Temple's bound with a proved gap for an open chain of 15 sites in the Hubbard model

The 15 sites have one orbital each, and the 14 bonds are 1–2–…–15. The Hamiltonian is H = −t Σ hᵢⱼ + U Σ nᵢ↑nᵢ↓, where hᵢⱼ = Σσ (c†ᵢσ cⱼσ + h.c.) hops along a bond. Here t = 1 and U = 1.5, so energies are in units of t.

With five electrons and total spin 1/2, this finite lattice model has 27,300 multiplets, with energies E₀ ≤ E₁ ≤ …. We bound E₀ from both sides, using only products of the Hamiltonian with vectors.

Bounds are rounded outwards: lower ones (including Temple's ρ) down, and upper ones (the mean energies) up. Differences and percentages come from the printed numbers.

Temple's inequality says that a state with mean energy m and variance σ² gives E₀ ≥ m − σ²/(ρ − m), provided that m < ρ ≤ E₁. It follows from ⟨(H − E₀)(H − ρ)⟩ ≥ 0. A Ritz value for E₁ is an upper bound, so it can't serve as ρ. But the repulsion is positive, so no level Eⱼ falls as U grows, and at U = 0 all are known. The one-electron levels are ±1.9616, ±1.8478, ±1.6629, ±1.4142, ±1.1111, ±0.7654, ±0.3902 and 0. Listing their occupations from the lowest up, the free doublets begin:

level | occupations | energy
E₀ | 221 | −9.2817
E₁ | 212 | −9.0968
E₂ | 2201 | −9.0330
E₃ | 122 | −8.9830
E₄–E₅ | 2111 | −8.8481
E₆–E₇ | 1211 | −8.7343
E₈ | 22001 | −8.7299
E₉ | 2021 | −8.6632

The free E₁ gives ρ = −9.097, but at U = 1.5 the best trial state has m = −8.811290, which is above it. So start from E₉ ≥ −8.664 and raise U in steps, with the start and the steps planned from the numerical low spectrum up to the final U. Eⱼ ≥ x means that at most j levels lie below x, so finding i of them in a window under x leaves at most j − i below the window, there and at all larger U. Residuals verify each value to 10⁻⁴ (0.7 s in all, without the planning).

U | known | eigenvalues found below that | conclusion
0.15 | E₉ ≥ −8.664 | −8.6663, −8.6668, −8.6672 | E₆ ≥ −8.668
0.4 | E₆ ≥ −8.668 | −8.6759, −8.6797 | E₄ ≥ −8.680
0.85 | E₄ ≥ −8.680 | −8.6919, −8.7208 | E₂ ≥ −8.721
1.15 | E₂ ≥ −8.721 | −8.7291 | E₁ ≥ −8.730

So ρ = −8.730 is valid at U = 1.5, whereas such a chain from E₄ or E₆ is estimated to end near −8.92 or −8.83. The trial states are Lanczos vectors grown from the free ground doublet, which has Σ⟨nᵢ↑nᵢ↓⟩ = 2×0.0014 + 2×0.0152 + 2×0.0386 + 2×0.0469 + 2×0.0382 + 2×0.0317 + 3×0.0312 = 0.4376, and so m ≈ −9.2817 + 1.5×0.4376. The tridiagonal matrix begins with −8.63, −3.00, −3.79, 1.48, −1.59 on its diagonal and 0.87, 2.36, 3.43, 4.52 beside it. Lehmann's bound is Temple's for the vector of the same Krylov space that makes it highest. Widths are shares of the 0.186 that m gains in all.

Lanczos steps | m ≥ E₀ | σ² | ρ − m | Temple | width | Lehmann | width
0 | −8.625 | 0.751 | −0.105 | no bound | – | no bound | –
1 | −8.7558 | 0.123 | 0.0258 | −13.6 | 2604% | −13.2 | 2389%
2 | −8.786 | 0.0862 | 0.056 | −10.33 | 830% | −9.74 | 513%
3 | −8.797 | 0.0316 | 0.067 | −9.27 | 254% | −9.09 | 158%
4 | −8.8046 | 0.0175 | 0.0746 | −9.04 | 127% | −8.93 | 67%
6 | −8.809 | 0.00475 | 0.079 | −8.870 | 33% | −8.838 | 16%
8 | −8.8106 | 0.00154 | 0.0806 | −8.830 | 10% | −8.8188 | 4.4%
10 | −8.811079 | 0.0005531 | 0.081079 | −8.8180 | 3.7% | −8.8138 | 1.5%
12 | −8.811228 | 0.000177 | 0.081228 | −8.8135 | 1.2% | −8.81212 | 0.48%
15 | −8.81128 | 0.000026 | 0.08128 | −8.81160 | 0.17% | −8.81143 | 0.081%
20 | −8.811290 | 0.0000024 | 0.081290 | −8.811320 | 0.016% | −8.811301 | 0.0059%

Taking E₀ ≈ −8.811290, after four steps the upper bound is off by 0.0067 and Temple's by 0.23. The inequality allows the admixed states to sit at ρ, 0.0813 above E₀, while their typical excitation energy σ²/(m − E₀) is 0.0175/0.0067 ≈ 2.6. The numerical E₁ ≈ −8.656 in place of ρ would narrow Temple's last bracket by a factor of 1.91. Temple's last bound is −8.811320, and Lehmann's best gives −8.811301 ≤ E₀ ≤ −8.811290. This doublet is nondegenerate, with the next at least 0.081290 higher.